# A lower bound from sets of anticommuting Pauli strings: one N–O σ bond and one lone pair of formaldoxime with its N–O bond stretched to 1.55 Å

Formaldoxime (CH₃NO, SMILES C=NO), with its N–O bond stretched from 1.39 to 1.55 Å. We keep 4 electrons in 3 localized RHF/cc-pVDZ orbitals, and freeze the other 20. Filled in the mean field: 1 = σ(N–O), 2 = p(O). Empty: 3 = σ*(N–O).

H = Σ h_pq E_pq + ½ Σ (pq|rs) (E_pq E_rs − δ_qr E_ps), where E_pq = a†_p↑ a_q↑ + a†_p↓ a_q↓. It is defined by these rounded integrals, in units of 5 millihartree, with h_pq = h_qp and (pq|rs) = (qp|rs) = (rs|pq). Any others are zero.
h11 = −510, h22 = −477, h33 = −355, h13 = 75
(11|11) = 139, (11|22) = 115, (11|33) = 131, (22|22) = 152, (22|33) = 106, (33|33) = 136
(12|12) = 7, (13|13) = 41, (23|23) = 5
(11|13) = −9, (22|13) = −35, (33|13) = 4
(12|23) = −5

Proved bounds are rounded outwards, and the gaps between them come from the printed numbers. Means, estimates and other approximate numbers below are rounded one at a time, so a list of them can miss its exact total in the last digit, and one that shows as zero may just be small. The bounds and gains that are used to compare choices come from unrounded coefficients, so a proof with rounded ones can differ from them. Choices that are combined are tuned again together, so their gains do not simply add.

The aim is to bound the lowest energy E with two up and two down electrons from below, mainly by using which terms of H anticommute.

## Pauli strings

Give each spin orbital a qubit, and write a string as its 3 up qubits, a dot and its 3 down qubits. The Jordan–Wigner mapping turns an occupation into (1 − Z)/2, and a hop a†_p a_q + a†_q a_p into (XZ…ZX + YZ…ZY)/2, running from p to q. With fixed numbers of up and down electrons, exchanging X and Y in a half that has an even number of each, as all of ours do, leaves a string's mean unchanged, and so does exchanging the two halves, in a ground state that is even or odd under reversing all spins. So we may add up the coefficients of such equivalent strings, and later use whichever of them is convenient. Then E is the mean, in that ground state, of
−909.75 + 218.5 ZII·III + 186 IZI·III + 73 IIZ·III + 54 ZZI·III + 45 ZIZ·III + 34.75 ZII·ZII + 57.5 ZII·IZI + 65.5 ZII·IIZ + 50.5 IZZ·III + 38 IZI·IZI + 53 IZI·IIZ + 34 IIZ·IIZ + 30 XIX·III + 80 XZX·III + 9 XZX·ZII + 35 XZX·IZI − 4 XZX·IIZ + 7 XXI·XXI − 10 XXI·IXX + 41 XZX·XZX + 5 IXX·IXX

Each string P has P² = 1, so 1 ± P = (1 ± P)²/2 is a square. Bounding every string by itself gives E ≥ −909.75 − 1130.75 = −2040.5.

## A trial state

H is small enough to diagonalize numerically, so we use the ground state and its energy to choose a short trial state, allowing up to nine configurations and 36 determinants in all. For an upper bound, mix these configurations, where |220⟩ means a†_1↑ a†_1↓ a†_2↑ a†_2↓ acting on the vacuum, and so on:
φ1 = |220⟩
φ2 = |022⟩
The determinant |220⟩ has the energy −2·510 − 2·477 + 139 + 152 + 4·115 − 2·7 = −1237. By the Slater–Condon rules, the lower triangle of ⟨φi|H + 1237|φj⟩ is
φ1: 0
φ2: 41, 275
Take ψ = 20 φ1 − 3 φ2. Then ⟨ψ|H + 1237|ψ⟩ = −2445 and ⟨ψ|ψ⟩ = 409, so E ≤ −1237 − 2445/409 ≤ −1242.97.

## Using the numbers of electrons

A term c P wastes |c| + c ⟨P⟩, which we work out, like the later slacks and sums of squares, from unrounded means. In ψ, the strings with only Z waste about 588.6, because they can't all take their best signs at once, and the others waste 209.0. But the numbers of electrons are fixed, so
M↑ = 1 + ZII·III + IZI·III + IIZ·III
is zero. So we can add ½ (M B + B M) for any B, which is the product M B without the pairs of strings that anticommute. Each string in B adds its coefficient to all its products with a single Z, so it can reduce several of them at once. We can also subtract a product (1 ± P)(1 ± P′) of commuting strings, which is a square, and wastes little if one factor nearly vanishes in ψ. We let B have a constant, each single Z and each hop with a nonzero (pq|rr), and allow every product in which P and P′ are single Z, or are ZZ that share a Z. We expect good multiples to cancel the strings whose signs are wrong for ψ, and to leave large ones with the right sign, as the next step will need those. To find the multiples, we don't use ψ, but look ahead, and tune them for a high bound together with sets of anticommuting strings of any size, with a small penalty on the products. We keep those multiples throughout, though others may suit single strings or pairs better. With multiples that were tuned numerically, together with anticommuting sets, adding
M↑ (−34 − 29.25 ZII·III − 24.75 IZI·III − 15.25 IIZ·III − 34.75 III·ZII − 22.75 III·IZI − 30.25 III·IIZ − 30.25 XZX·III − 35 III·XZX)
and subtracting
15.25(1 + IZI·III)(1 + III·IZI) + 3.25(1 − IIZ·III)(1 − III·IIZ) + 0.5(1 + ZIZ·III)(1 + ZII·IIZ)
leaves the constant −1032 and these strings.

| string | coefficient | mean in ψ |
| --- | --- | --- |
| ZII·III | 120.5 | −0.96 |
| IZI·III | 74 | −1.00 |
| IZZ·III | 10.5 | −0.96 |
| XIX·III | −0.25 | 0.00 |
| XZX·III | 14.75 | 0.00 |
| XZX·ZII | −26 | 0.00 |
| XZX·IIZ | −39 | 0.00 |
| XXI·XXI | 7 | 0.00 |
| XXI·IXX | −10 | 0.00 |
| XZX·XZX | 41 | −0.29 |
| IXX·IXX | 5 | 0.00 |

The products waste about 0.3. Now the strings with only Z waste about 5.8 and the others 131.0, and bounding each by itself gives E ≥ −1032 − 348 = −1380.

## Pairs of anticommuting strings

Two strings anticommute when the number of places at which they have different letters, neither of them I, is odd. If all the strings in A = Σ c P anticommute with each other, their cross terms cancel and A² = Σ c². So for any r ≥ √(Σ c²), r + A ≥ (r + A)²/2r ≥ 0, and the whole set costs r in place of Σ |c|. We take r to be that root, rounded up. A small term x that joins a large term z then adds only about x²/2z. So we expect a string whose mean is small to do best with a partner that is large and already has the right sign. A large string can be divided among several sets, and it is best divided in proportion to the sizes of its partners.

Searching numerically through the 42 inequivalent pairs for the best bound, and then dropping any that add little, gives these.

| set | r | slack in ψ |
| --- | --- | --- |
| 16 ZII·III + 14.75 XZX·III | 21.77 | 6.47 |
| 28.2 ZII·III − 26 XZX·ZII | 38.36 | 11.40 |
| 42.3 ZII·III − 39 XZX·IIZ | 57.54 | 17.10 |
| 23.5 IZI·III + 7 XXI·XXI | 24.53 | 1.03 |
| 33.7 IZI·III − 10 XXI·IYY | 35.16 | 1.46 |
| 34 ZII·III + 31.3 XZX·XZX | 46.22 | 4.53 |
| 10.5 IZZ·III + 9.7 XZX·XZX | 14.3 | 1.42 |
| 16.8 IZI·III + 5 IYY·IXX | 17.53 | 0.73 |

That leaves, outside any set,
−0.25 XIX·III
whose sizes add up to 0.25, with a slack of about 0.25 in ψ.
Hence E ≥ −1032 − 21.77 − 38.36 − 57.54 − 24.53 − 35.16 − 46.22 − 14.3 − 17.53 − 0.25 = −1287.66.

## Larger sets

The same square shows that the means of anticommuting strings obey the uncertainty relation Σ ⟨P⟩² ≤ 1. The bound above, with its best shares, would be reached if each string had the mean −c/r of its set, or ±1 outside any set. A larger set can help only if those means break the relation. Repeat the numerical search, with sets of any size. Its result includes four larger sets. The table has the three with the largest r, and for comparison four random sets, cut to their three largest strings. The last column is what each would add alone to the pairs' bound (computed, not proved).

| source | strings | means that reach the bound | their sum of squares | the same sum in ψ | gain |
| --- | --- | --- | --- | --- | --- |
| the search | ZII·III, XZX·IIZ, XXI·XXI, YYI·IYY, XZX·YZY | −0.74, 0.68, −0.29, 0.29, −0.68 | 1.62 | 1.00 | 16.0 |
| the search | IZI·III, XXI·XXI, XXI·IYY, IYY·YYI, IYY·IXX | −0.96, −0.29, 0.29, 0.29, −0.29 | 1.24 | 1.00 | 2.4 |
| the search | ZII·III, XZX·ZII, YYI·XXI, XXI·IYY, XZX·XZX | −0.74, 0.68, −0.29, 0.29, −0.68 | 1.62 | 1.00 | 13.2 |
| random | IZZ·III, XZX·ZII, XZX·XZX | −0.74, 0.68, −0.68 | 1.46 | 1.00 | 3.7 |
| random | IZZ·III, YYI·XXI, YYI·IYY | −0.74, −0.29, 0.29 | 0.70 | 0.91 | 0.0 |
| random | XZX·III, IIZ·XZX, XXI·XXI | −0.68, 0.68, −0.29 | 1.00 | 0.00 | 0.0 |
| random | XZX·IIZ, XZX·XZX, IXX·YYI | 0.68, −0.68, 0.29 | 1.00 | 0.09 | 0.0 |

In full, that search gives these sets.

| set | r | slack in ψ |
| --- | --- | --- |
| 10.5 IZZ·III + 14.75 XZX·III + 0.5 XXI·XXI − 0.6 XXI·IYY | 18.13 | 8.09 |
| 48.2 ZII·III − 26 XZX·ZII + 1.7 YYI·XXI − 1.8 XXI·IYY + 16.4 XZX·XZX | 57.23 | 6.34 |
| 72.3 ZII·III − 39 XZX·IIZ + 2.6 XXI·XXI − 2.8 YYI·IYY + 24.6 XZX·YZY | 85.84 | 9.50 |
| 74 IZI·III + 2.2 XXI·XXI − 2.4 XXI·IYY − 2.4 IYY·YYI + 5 IYY·IXX | 74.28 | 0.28 |

That leaves, outside any set,
−0.25 XIX·III
whose sizes add up to 0.25, with a slack of about 0.25 in ψ.
Hence E ≥ −1032 − 18.13 − 57.23 − 85.84 − 74.28 − 0.25 = −1267.73.

## Result

So −1267.73 ≤ E ≤ −1242.97 is proved for this Hamiltonian. The window is 24.76 wide (about 124 millihartree). Diagonalizing in floating point gives E ≈ −1243.06, which isn't part of the proof.

# The same method for one N–O π bond and two lone pairs of nitrous acid with its O1–N–O3 angle at 80°

Nitrous acid (HNO₂, SMILES ON=O, with its heavy atoms numbered from the left), with its O1–N–O3 angle set to 80°. It lies in the xy plane. Bond lengths in Å: N–O3 1.19. We keep 6 electrons in 4 atom-centred combinations of RHF/cc-pVDZ orbitals, and freeze the other 18. They are 1 = sp(O3), 2 = pz(N), 3 = pz(O3), 4 = p(O3). Only the Coulomb integrals (pp|qq) and the larger exchange integrals (pq|pq) are kept, and the mean field of the others is included in h.

H = Σ h_pq E_pq + ½ Σ (pq|rs) (E_pq E_rs − δ_qr E_ps), where E_pq = a†_p↑ a_q↑ + a†_p↓ a_q↓. It is defined by these rounded integrals, in units of 10 millihartree, with h_pq = h_qp and (pq|rs) = (qp|rs) = (rs|pq). Any others are zero.
h11 = −438, h22 = −235, h33 = −392, h44 = −396, h23 = −17
(11|11) = 87, (11|22) = 34, (11|33) = 74, (11|44) = 76, (22|22) = 74, (22|33) = 39, (22|44) = 38, (33|33) = 80, (33|44) = 73, (44|44) = 82
(13|13) = 12, (14|14) = 13, (34|34) = 4

The aim is to bound the lowest energy E with three up and three down electrons from below, mainly by using which terms of H anticommute.

## Pauli strings

Give each spin orbital a qubit, and write a string as its 4 up qubits, a dot and its 4 down qubits. With fixed numbers of up and down electrons, exchanging X and Y in a half that has an even number of each, as all of ours do, leaves a string's mean unchanged, and so does exchanging the two halves, in a ground state that is even or odd under reversing all spins. So we may add up the coefficients of such equivalent strings, and later use whichever of them is convenient. Then E is the mean, in that ground state, of
−1060.75 + 223 ZIII·IIII + 87 IZII·IIII + 174 IIZI·IIII + 176.5 IIIZ·IIII + 17 ZZII·IIII + 31 ZIZI·IIII + 31.5 ZIIZ·IIII + 21.75 ZIII·ZIII + 17 ZIII·IZII + 37 ZIII·IIZI + 38 ZIII·IIIZ + 19.5 IZZI·IIII + 19 IZIZ·IIII + 18.5 IZII·IZII + 19.5 IZII·IIZI + 19 IZII·IIIZ + 34.5 IIZZ·IIII + 20 IIZI·IIZI + 36.5 IIZI·IIIZ + 20.5 IIIZ·IIIZ − 34 IXXI·IIII + 12 XZXI·XZXI + 13 XZZX·XZZX + 4 IIXX·IIXX

Bounding every string by itself gives E ≥ −1060.75 − 1123.75 = −2184.5.

## A trial state

H is small enough to diagonalize numerically, so we use the ground state and its energy to choose a short trial state, allowing up to nine configurations and 36 determinants in all. For an upper bound, mix these configurations, where |2↑↓2⟩ means a†_1↑ a†_1↓ a†_2↑ a†_3↓ a†_4↑ a†_4↓ acting on the vacuum, and so on:
φ1 = |2↑↓2⟩ − |2↓↑2⟩
φ2 = |2022⟩
φ3 = |2202⟩
The determinant |2↑↓2⟩ has the energy −2·438 − 235 − 392 − 2·396 + 87 + 82 + 2·34 + 2·74 + 4·76 + 39 + 2·38 + 2·73 − 12 − 2·13 − 4 = −1387. By the Slater–Condon rules, the lower triangle of ⟨φi|H + 1387|φj⟩ is
φ1: 0
φ2: −34, 18
φ3: −34, 0, 58
Take ψ = 10 φ1 + 9 φ2 + 4 φ3. Then ⟨ψ|H + 1387|ψ⟩ = −6454 and ⟨ψ|ψ⟩ = 297, so E ≤ −1387 − 6454/297 ≤ −1408.73.

## Using the numbers of electrons

A term c P wastes |c| + c ⟨P⟩, which we work out, like the later slacks and sums of squares, from unrounded means. In ψ, the strings with only Z waste about 742.5, and the others waste 33.2. But the numbers of electrons are fixed, so
M↑ = 2 + ZIII·IIII + IZII·IIII + IIZI·IIII + IIIZ·IIII
is zero. So we can add ½ (M B + B M) for any B, which is the product M B without the pairs of strings that anticommute. With multiples that were tuned numerically, together with anticommuting sets, adding
M↑ (−95 − 14.25 ZIII·IIII − 1.75 IZII·IIII − 16.75 IIZI·IIII − 17.25 IIIZ·IIII − 19 IIII·ZIII − 0.5 IIII·IZII − 18 IIII·IIZI − 18.5 IIII·IIIZ)
and subtracting
0.25(1 + ZIII·IIII)(1 + IZII·IIII) + 3(1 + ZIII·IIII)(1 + IIII·ZIII) + 2.5(1 + ZIII·IIII)(1 − IIII·IZII) + 0.5(1 + ZIII·IIII)(1 + IIII·IIIZ) + 5(1 − IZII·IIII)(1 − IIII·IZII) + 0.5(1 + IIZI·IIII)(1 + IIIZ·IIII) + 2(1 + IIZI·IIII)(1 + IIII·IIZI) + 2(1 + IIIZ·IIII)(1 + IIII·IIIZ) + 0.25(1 + ZZII·IIII)(1 − ZIII·ZIII) + 0.5(1 + ZZII·IIII)(1 + ZIII·IZII) + (1 + IZZI·IIII)(1 + IZII·IZII)
leaves the constant −1318.25 and these strings.

| string | coefficient | mean in ψ |
| --- | --- | --- |
| ZIII·IIII | 52.25 | −1.00 |
| IZII·IIII | −0.25 | 0.22 |
| IIZI·IIII | 5 | −0.22 |
| IIIZ·IIII | 5 | −1.00 |
| ZIII·IZII | −0.25 | −0.22 |
| IZII·IZII | 11.5 | −0.35 |
| IXXI·IIII | −34 | 0.88 |
| XZXI·XZXI | 12 | 0.00 |
| XZZX·XZZX | 13 | 0.00 |
| IIXX·IIXX | 4 | 0.00 |

The products waste about 1.6. Now the strings with only Z waste about 11.9 and the others 33.2, and bounding each by itself gives E ≥ −1318.25 − 137.25 = −1455.5.

## Pairs of anticommuting strings

Searching numerically through the 17 inequivalent pairs for the best bound, and then dropping any that add little, gives these.

| set | r | slack in ψ |
| --- | --- | --- |
| 5 IIZI·IIII − 10.3 IXXI·IIII | 11.45 | 1.34 |
| 11.5 IZII·IZII − 23.7 IXXI·IIII | 26.35 | 1.61 |
| 25.1 ZIII·IIII + 12 XZXI·XZXI | 27.83 | 2.73 |
| 27.15 ZIII·IIII + 13 XZZX·YZZY | 30.11 | 2.96 |
| 5 IIIZ·IIII + 4 IIXX·IIYY | 6.41 | 1.41 |

That leaves, outside any set,
−0.25 IZII·IIII − 0.25 ZIII·IZII
whose sizes add up to 0.5, with a slack of about 0.50 in ψ.
Hence E ≥ −1318.25 − 11.45 − 26.35 − 27.83 − 30.11 − 6.41 − 0.5 = −1420.9.

## Larger sets

Repeat the numerical search, with sets of any size. Its result includes three larger sets. The table has those, and for comparison three random sets, cut to their three largest strings. The last column is what each would add alone to the pairs' bound (computed, not proved).

| source | strings | means that reach the bound | their sum of squares | the same sum in ψ | gain |
| --- | --- | --- | --- | --- | --- |
| the search | ZIII·IIII, XZXI·XZXI, XZZX·YZZY | −0.90, −0.43, −0.43 | 1.19 | 1.00 | 2.8 |
| the search | IIZI·IIII, IXXI·IIII, XZXI·XZXI, IIYY·IIXX | −0.44, 0.90, −0.43, −0.62 | 1.58 | 0.81 | 2.0 |
| the search | IIIZ·IIII, XZZX·XZZX, IIXX·IIYY | −0.78, −0.43, −0.62 | 1.19 | 1.00 | 0.6 |
| random | IIZI·IIII, XZXI·XZXI, IIXX·IIYY | −0.44, −0.43, −0.62 | 0.77 | 0.05 | 0.0 |
| random | ZIII·IZII, IIII·IXXI, XZXI·XZXI | 1.00, 0.90, −0.43 | 2.00 | 0.81 | 0.2 |
| random | ZIII·IZII, XZXI·XZXI, XZZX·YZZY | 1.00, −0.43, −0.43 | 1.37 | 0.05 | 0.1 |

In full, that search gives these sets.

| set | r | slack in ψ |
| --- | --- | --- |
| 11.5 IZII·IZII − 22 IXXI·IIII | 24.83 | 1.58 |
| 52.25 ZIII·IIII + 9.6 XZXI·XZXI + 11.9 XZZX·YZZY | 54.45 | 2.20 |
| 5 IIIZ·IIII + 1.1 XZZX·XZZX + 1.1 IIXX·IIYY | 5.24 | 0.24 |
| 5 IIZI·IIII − 12 IXXI·IIII + 2.4 XZXI·XZXI + 2.9 IIYY·IIXX | 13.54 | 1.94 |

That leaves, outside any set,
−0.25 IZII·IIII − 0.25 ZIII·IZII
whose sizes add up to 0.5, with a slack of about 0.50 in ψ.
Hence E ≥ −1318.25 − 24.83 − 54.45 − 5.24 − 13.54 − 0.5 = −1416.81.

## Result

So −1416.81 ≤ E ≤ −1408.73 is proved for this Hamiltonian. The window is 8.08 wide (about 81 millihartree). Diagonalizing in floating point gives E ≈ −1408.83, which isn't part of the proof.

# The same method for one N–O π bond and two lone pairs of nitrous acid with its O1–N–O3 angle at 100°

Nitrous acid (HNO₂, SMILES ON=O, with its heavy atoms numbered from the left), with its O1–N–O3 angle set to 100°. It lies in the xy plane. Bond lengths in Å: N–O3 1.19. We keep 6 electrons in 4 atom-centred combinations of RHF/cc-pVDZ orbitals, and freeze the other 18. They are 1 = sp(O3), 2 = pz(N), 3 = pz(O3), 4 = p(O3). Only the Coulomb integrals (pp|qq) and the larger exchange integrals (pq|pq) are kept, and the mean field of the others is included in h.

H = Σ h_pq E_pq + ½ Σ (pq|rs) (E_pq E_rs − δ_qr E_ps), where E_pq = a†_p↑ a_q↑ + a†_p↓ a_q↓. It is defined by these rounded integrals, in units of 10 millihartree, with h_pq = h_qp and (pq|rs) = (qp|rs) = (rs|pq). Any others are zero.
h11 = −433, h22 = −233, h33 = −388, h44 = −387, h23 = −17
(11|11) = 88, (11|22) = 34, (11|33) = 74, (11|44) = 74, (22|22) = 73, (22|33) = 39, (22|44) = 38, (33|33) = 79, (33|44) = 71, (44|44) = 78
(13|13) = 12, (14|14) = 12, (34|34) = 4

The aim is to bound the lowest energy E with three up and three down electrons from below, mainly by using which terms of H anticommute.

## Pauli strings

Give each spin orbital a qubit, and write a string as its 4 up qubits, a dot and its 4 down qubits. With fixed numbers of up and down electrons, exchanging X and Y in a half that has an even number of each, as all of ours do, leaves a string's mean unchanged, and so does exchanging the two halves, in a ground state that is even or odd under reversing all spins. So we may add up the coefficients of such equivalent strings, and later use whichever of them is convenient. Then E is the mean, in that ground state, of
−1045.5 + 219 ZIII·IIII + 85.5 IZII·IIII + 172.5 IIZI·IIII + 173 IIIZ·IIII + 17 ZZII·IIII + 31 ZIZI·IIII + 31 ZIIZ·IIII + 22 ZIII·ZIII + 17 ZIII·IZII + 37 ZIII·IIZI + 37 ZIII·IIIZ + 19.5 IZZI·IIII + 19 IZIZ·IIII + 18.25 IZII·IZII + 19.5 IZII·IIZI + 19 IZII·IIIZ + 33.5 IIZZ·IIII + 19.75 IIZI·IIZI + 35.5 IIZI·IIIZ + 19.5 IIIZ·IIIZ − 34 IXXI·IIII + 12 XZXI·XZXI + 12 XZZX·XZZX + 4 IIXX·IIXX

Bounding every string by itself gives E ≥ −1045.5 − 1107.5 = −2153.

## A trial state

H is small enough to diagonalize numerically, so we use the ground state and its energy to choose a short trial state, allowing up to nine configurations and 36 determinants in all. For an upper bound, mix these configurations, where |2↑↓2⟩ means a†_1↑ a†_1↓ a†_2↑ a†_3↓ a†_4↑ a†_4↓ acting on the vacuum, and so on:
φ1 = |2↑↓2⟩ − |2↓↑2⟩
φ2 = |2022⟩
φ3 = |2202⟩
The determinant |2↑↓2⟩ has the energy −2·433 − 233 − 388 − 2·387 + 88 + 78 + 2·34 + 2·74 + 4·74 + 39 + 2·38 + 2·71 − 12 − 2·12 − 4 = −1366. By the Slater–Condon rules, the lower triangle of ⟨φi|H + 1366|φj⟩ is
φ1: 0
φ2: −34, 15
φ3: −34, 0, 59
Take ψ = 10 φ1 + 9 φ2 + 4 φ3. Then ⟨ψ|H + 1366|ψ⟩ = −6681 and ⟨ψ|ψ⟩ = 297, so E ≤ −1366 − 6681/297 ≤ −1388.49.

## Using the numbers of electrons

A term c P wastes |c| + c ⟨P⟩, which we work out, like the later slacks and sums of squares, from unrounded means. In ψ, the strings with only Z waste about 732.3, and the others waste 32.2. But the numbers of electrons are fixed, so
M↑ = 2 + ZIII·IIII + IZII·IIII + IIZI·IIII + IIIZ·IIII
is zero. So we can add ½ (M B + B M) for any B, which is the product M B without the pairs of strings that anticommute. With multiples that were tuned numerically, together with anticommuting sets, adding
M↑ (−94 − 14.25 ZIII·IIII − 2.25 IZII·IIII − 16.75 IIZI·IIII − 16.75 IIIZ·IIII − 19.25 IIII·ZIII − 1.25 IIII·IZII − 17.75 IIII·IIZI − 17.75 IIII·IIIZ)
and subtracting
2.75(1 + ZIII·IIII)(1 + IIII·ZIII) + 3.5(1 + ZIII·IIII)(1 − IIII·IZII) + 6(1 − IZII·IIII)(1 − IIII·IZII) + 2(1 + IIZI·IIII)(1 + IIII·IIZI) + 1.75(1 + IIIZ·IIII)(1 + IIII·IIIZ) + 0.5(1 + IZZI·IIII)(1 + IZII·IZII)
leaves the constant −1300 and these strings.

| string | coefficient | mean in ψ |
| --- | --- | --- |
| ZIII·IIII | 49 | −1.00 |
| IIZI·IIII | 5.5 | −0.22 |
| IIIZ·IIII | 6.5 | −1.00 |
| ZZII·IIII | 0.5 | −0.22 |
| IZII·IZII | 10.5 | −0.35 |
| IXXI·IIII | −34 | 0.88 |
| XZXI·XZXI | 12 | 0.00 |
| XZZX·XZZX | 12 | 0.00 |
| IIXX·IIXX | 4 | 0.00 |

The products waste about 1.7. Now the strings with only Z waste about 11.5 and the others 32.2, and bounding each by itself gives E ≥ −1300 − 134 = −1434.

## Pairs of anticommuting strings

Searching numerically through the 16 inequivalent pairs for the best bound, and then dropping any that add little, gives these.

| set | r | slack in ψ |
| --- | --- | --- |
| 5.5 IIZI·IIII − 11.7 IXXI·IIII | 12.93 | 1.48 |
| 10.5 IZII·IZII − 22.3 IXXI·IIII | 24.65 | 1.49 |
| 24.5 ZIII·IIII + 12 XZXI·XZXI | 27.29 | 2.79 |
| 24.5 ZIII·IIII + 12 XZZX·YZZY | 27.29 | 2.79 |
| 6.5 IIIZ·IIII + 4 IIXX·IIYY | 7.64 | 1.14 |

That leaves, outside any set,
0.5 ZZII·IIII
whose sizes add up to 0.5, with a slack of about 0.39 in ψ.
Hence E ≥ −1300 − 12.93 − 24.65 − 27.29 − 27.29 − 7.64 − 0.5 = −1400.3.

## Larger sets

Repeat the numerical search, with sets of any size. Its result includes three larger sets. The table has those, and for comparison three random sets, cut to their three largest strings. The last column is what each would add alone to the pairs' bound (computed, not proved).

| source | strings | means that reach the bound | their sum of squares | the same sum in ψ | gain |
| --- | --- | --- | --- | --- | --- |
| the search | ZIII·IIII, XZXI·XZXI, XZZX·YZZY | −0.90, −0.44, −0.44 | 1.19 | 1.00 | 2.7 |
| the search | IIZI·IIII, IXXI·IIII, XZXI·XZXI, IIYY·IIXX | −0.43, 0.90, −0.44, −0.52 | 1.47 | 0.81 | 2.0 |
| the search | IIIZ·IIII, XZZX·XZZX, IIXX·IIYY | −0.85, −0.44, −0.52 | 1.19 | 1.00 | 0.7 |
| random | IIZI·IIII, XZXI·XZXI, IIXX·IIYY | −0.43, −0.44, −0.52 | 0.65 | 0.05 | 0.0 |
| random | ZZII·IIII, IXXI·IIII, XZXI·XZXI | −1.00, 0.90, −0.44 | 2.01 | 0.81 | 0.4 |
| random | ZZII·IIII, XZXI·XZXI, XZZX·YZZY | −1.00, −0.44, −0.44 | 1.39 | 0.05 | 0.1 |

In full, that search gives these sets.

| set | r | slack in ψ |
| --- | --- | --- |
| 10.5 IZII·IZII − 20.7 IXXI·IIII | 23.22 | 1.46 |
| 49 ZIII·IIII + 9.3 XZXI·XZXI + 10.6 XZZX·YZZY | 50.99 | 1.99 |
| 6.5 IIIZ·IIII + 1.4 XZZX·XZZX + 1.3 IIXX·IIYY | 6.78 | 0.28 |
| 5.5 IIZI·IIII − 13.3 IXXI·IIII + 2.7 XZXI·XZXI + 2.7 IIYY·IIXX | 14.9 | 2.05 |

That leaves, outside any set,
0.5 ZZII·IIII
whose sizes add up to 0.5, with a slack of about 0.39 in ψ.
Hence E ≥ −1300 − 23.22 − 50.99 − 6.78 − 14.9 − 0.5 = −1396.39.

## Result

So −1396.39 ≤ E ≤ −1388.49 is proved for this Hamiltonian. The window is 7.90 wide (about 79 millihartree). Diagonalizing in floating point gives E ≈ −1388.56, which isn't part of the proof.